An infinite chain with unequal bonds of SiSe, with a cell of 9.6 bohr and model ions

The chain runs along x with period a = 9.6 bohr, and each cell holds Si at (0, 0, 0) and Se at (0.4, 0, 0), given as (x/a, y, z) with y and z in bohr. The atoms are clamped model ions, with Z = 4, r_c = 1 for Si, and Z = 6, r_c = 0.85 for Se. They repel as point charges, and attract an electron by −Z[erf(2r/r_c + 2) + erf(2r/r_c − 2)]/2r. Electrons, N = 10 per cell, move in all of three-dimensional space with kinetic energy p²/2 and repulsion 1/r (atomic units). Bound the ground-state energy per cell, e, in the limit of long periodic supercells. Then do the same for a second geometry (zigzag chain), with N = 10. That chain runs along x with period a = 7.2 bohr, and each cell holds Si at (0, 1.1, 0) and Se at (1/2, −1.1, 0), given as (x/a, y, z) with y and z in bohr.

Bounds are rounded outwards (lower ones down, upper ones up). Gaps, percentages and bounds on energy differences come from the printed numbers.

From below. Replace the repulsion by erf(r/s)/r with s = 1.6, which is smaller and has a positive Fourier transform. Its energy then lies above its tangent at any reference charge (Onsager). Neutralize each ion by Gaussian clouds ∝ exp(−r²/w²), with the charges Si 2.2 (w = 2) + 1.8 (w = 2.5); Se 3.4 (w = 1.7) + 2.6 (w = 1.6). The electrons become independent, and a cloud of charge q adds q erf(r/√(w² + s²))/r to its ion's potential, which makes it short-ranged:

r | 0.5 | 1 | 2 | 3 | 4
Si | 1.0 | −0.42 | −0.60 | −0.16 | −0.040
Se | 1.4 | −1.4 | −0.66 | −0.13 | −0.021

The constants per cell are −N/(s√π) = −3.526 for the electrons' self-energy, −9.719 for the clouds', and 0.616 from the leftover repulsions Σqq′ erfc(d/√(w² + w′² + s²))/d between sites at distance d. They come from these pairs, at unrounded d:

pair | d | number per cell | energy
Si–Se | 3.840 | 1 | 0.568
Si–Se | 5.760 | 1 | 0.048
others | – | – | 0.0003

Neumann walls can only lower the levels, so cut space at a centred tube of cross-section 11 × 11. Outside it the potential exceeds −0.0047, so nothing there lies below the Fermi level, −0.0788. Each screened ion's potential is negative from the walls on, so adding its mirror images lowers the potential inside and makes it periodic. Those bands are certified with 3714 cosine and plane waves, where a Schur complement for the others costs 0.0036, and on 13 k-points, where concavity in k costs 0.0032. With both allowances they sum to at least −2.918, and the occupied ones, with all but the farthest waves' part of that complement, are:

band | parity | near k = 0 | sampled range | electrons | energy
1 | even in y, even in z | −0.647 | −0.647 to −0.645 | 2 | −1.292
2 | even in y, even in z | −0.308 | −0.348 to −0.308 | 2 | −0.658
3 | even in y, even in z | −0.189 | −0.189 to −0.079 | 2 | −0.274
4 | even in y, odd in z | −0.176 | −0.176 to −0.168 | 2 | −0.345
5 | odd in y, even in z | −0.176 | −0.176 to −0.168 | 2 | −0.345
The energies total −2.914. Concavity, the farthest waves and rounding take off another 0.004.

From above. Take Bloch orbitals that vanish on the walls (3187 waves, periodic parts frozen around each of 5 k-points). Confining the electric field to the tube can only raise its energy (Thomson), which bounds the electrostatics by an Ewald sum over mirror images, whose cores only repel. The freezing damps exchange at separation r by no more than a factor 1 − (r/26)², and what lies beyond is negative and dropped.

trial state | kinetic | ions and Hartree ≤ | exchange ≤ | e ≤ | time
unpolarized | 4.432 | −14.448 | −2.797 | −12.81 | 4 s

The lower bound depends on the clouds as follows, each with its own s. The sums list the three constants in the order above, and gaps are relative to the trial state's exchange energy.

clouds | s | constants + bands | e ≥ | gap to −12.81, over 2.797 | time
points (w = 0) | 2.4 | −2.351 − 12.224 + 0.151 − 2.816 | −17.24 | 158% | 10 s
Si 4 (w = 2.2); Se 6 (w = 1.7) | 1.6 | −3.526 − 9.613 + 0.612 − 3.024 | −15.56 | 98% | 9 s
Si 2.2 (w = 2) + 1.8 (w = 2.5); Se 3.4 (w = 1.7) + 2.6 (w = 1.6) | 1.6 | −3.526 − 9.719 + 0.616 − 2.918 | −15.55 | 98% | 9 s

At fixed clouds, s trades two losses, measured here in the best trial state: the dropped repulsion erfc(r/s)/r, mirror images included, and the energy of the density's fluctuations about its mean.

s | dropped repulsion | fluctuations | constants + bands | e ≥
0.72 | 0.240 | 5.25 | −7.836 − 11.092 + 0.393 − 0.647 | −19.19
1.1 | 0.562 | 2.75 | −5.129 − 10.561 + 0.466 − 1.219 | −16.45
1.6 | 1.17 | 1.44 | −3.526 − 9.719 + 0.616 − 2.918 | −15.55
2 | 1.77 | 0.940 | −2.821 − 9.015 + 0.782 − 4.755 | −15.81
2.4 | 2.43 | 0.651 | −2.351 − 8.336 + 0.985 − 6.722 | −16.43

The walls can also be moved in. The spreads are the electrons' uncertified rms y and z.

tube | potential outside ≥ | e ≥ (Neumann) | spread | e ≤ (Dirichlet) | spread
7 × 7 | −0.14 | −15.87 | some at the floor | −12.39 | 1.20, 1.20
9 × 9 | −0.027 | −15.60 | 1.39, 1.39 | −12.74 | 1.31, 1.31
11 × 11 | −0.0047 | −15.55 | 1.36, 1.36 | −12.81 | 1.36, 1.36

So −15.55 ≤ e ≤ −12.81, a gap of 0.274 per electron. Per cell it is 98% of the trial exchange energy and 21% of the upper bound's size. Narrowing the tube to 7 × 7 costs 0.32 below and 0.42 above, and there the proved floor outside, which is not sharp, limits the Fermi level. At s = 1.6 the two losses make up 42.7% and 52.6% of the gap, and the band sum's allowances 0.2%, which leaves 4.5% for the rest.

The second chain. With s = 1.6 and the clouds Si 2.2 (w = 2.1) + 1.8 (w = 2.4); Se 6 (w = 1.7), the pair terms include 0.742 from 2 Si–Se at 4.219, 0.009 from 1 Si–Si at 7.200 and 0.002 from 1 Se–Se at 7.200. In a tube of 13 × 11, the floor outside is −0.0046 and the bands fill to −0.102:

band | parity | near k = 0 | sampled range | electrons | energy
1 | even in z | −0.681 | −0.681 to −0.659 | 2 | −1.341
2 | even in z | −0.305 | −0.433 to −0.305 | 2 | −0.754
3 | even in z | −0.284 | −0.284 to −0.226 | 2 | −0.504
4 | odd in z | −0.210 | −0.210 to −0.176 | 2 | −0.389
5 | even in z | −0.129 | −0.129 to −0.102 | 2 | −0.228
The energies total −3.216. Concavity, the farthest waves and rounding take off another 0.004.

trial state | kinetic | ions and Hartree ≤ | exchange ≤ | e ≤ | time
unpolarized | 4.496 | −14.488 | −2.815 | −12.80 | 4 s

clouds | s | constants + bands | e ≥ | gap to −12.80, over 2.815 | time
points (w = 0) | 2.4 | −2.351 − 12.224 + 0.147 − 2.900 | −17.33 | 161% | 8 s
Si 4 (w = 2.2); Se 6 (w = 1.7) | 1.6 | −3.526 − 9.613 + 0.726 − 3.161 | −15.58 | 99% | 8 s
Si 2.2 (w = 2.1) + 1.8 (w = 2.4); Se 6 (w = 1.7) | 1.6 | −3.526 − 9.582 + 0.753 − 3.220 | −15.58 | 99% | 7 s

s | dropped repulsion | fluctuations | constants + bands | e ≥
0.72 | 0.247 | 5.23 | −7.836 − 10.880 + 0.460 − 0.765 | −19.03
1.1 | 0.581 | 2.74 | −5.129 − 10.381 + 0.556 − 1.417 | −16.38
1.6 | 1.22 | 1.43 | −3.526 − 9.582 + 0.753 − 3.220 | −15.58
2 | 1.87 | 0.941 | −2.821 − 8.908 + 0.974 − 5.138 | −15.90
2.4 | 2.58 | 0.656 | −2.351 − 8.253 + 1.249 − 7.227 | −16.59

tube | potential outside ≥ | e ≥ (Neumann) | spread | e ≤ (Dirichlet) | spread
9 × 7 | −0.15 | −15.82 | 1.82, 1.36 | −12.45 | 1.63, 1.20
11 × 9 | −0.028 | −15.62 | 1.78, 1.35 | −12.74 | 1.73, 1.30
13 × 11 | −0.0046 | −15.58 | 1.75, 1.33 | −12.80 | 1.78, 1.35

So −15.58 ≤ e ≤ −12.80, a gap of 0.278 per electron. Per formula unit, the second energy minus the first lies between −2.77 and 2.75, though the upper bounds alone differ by 0.01.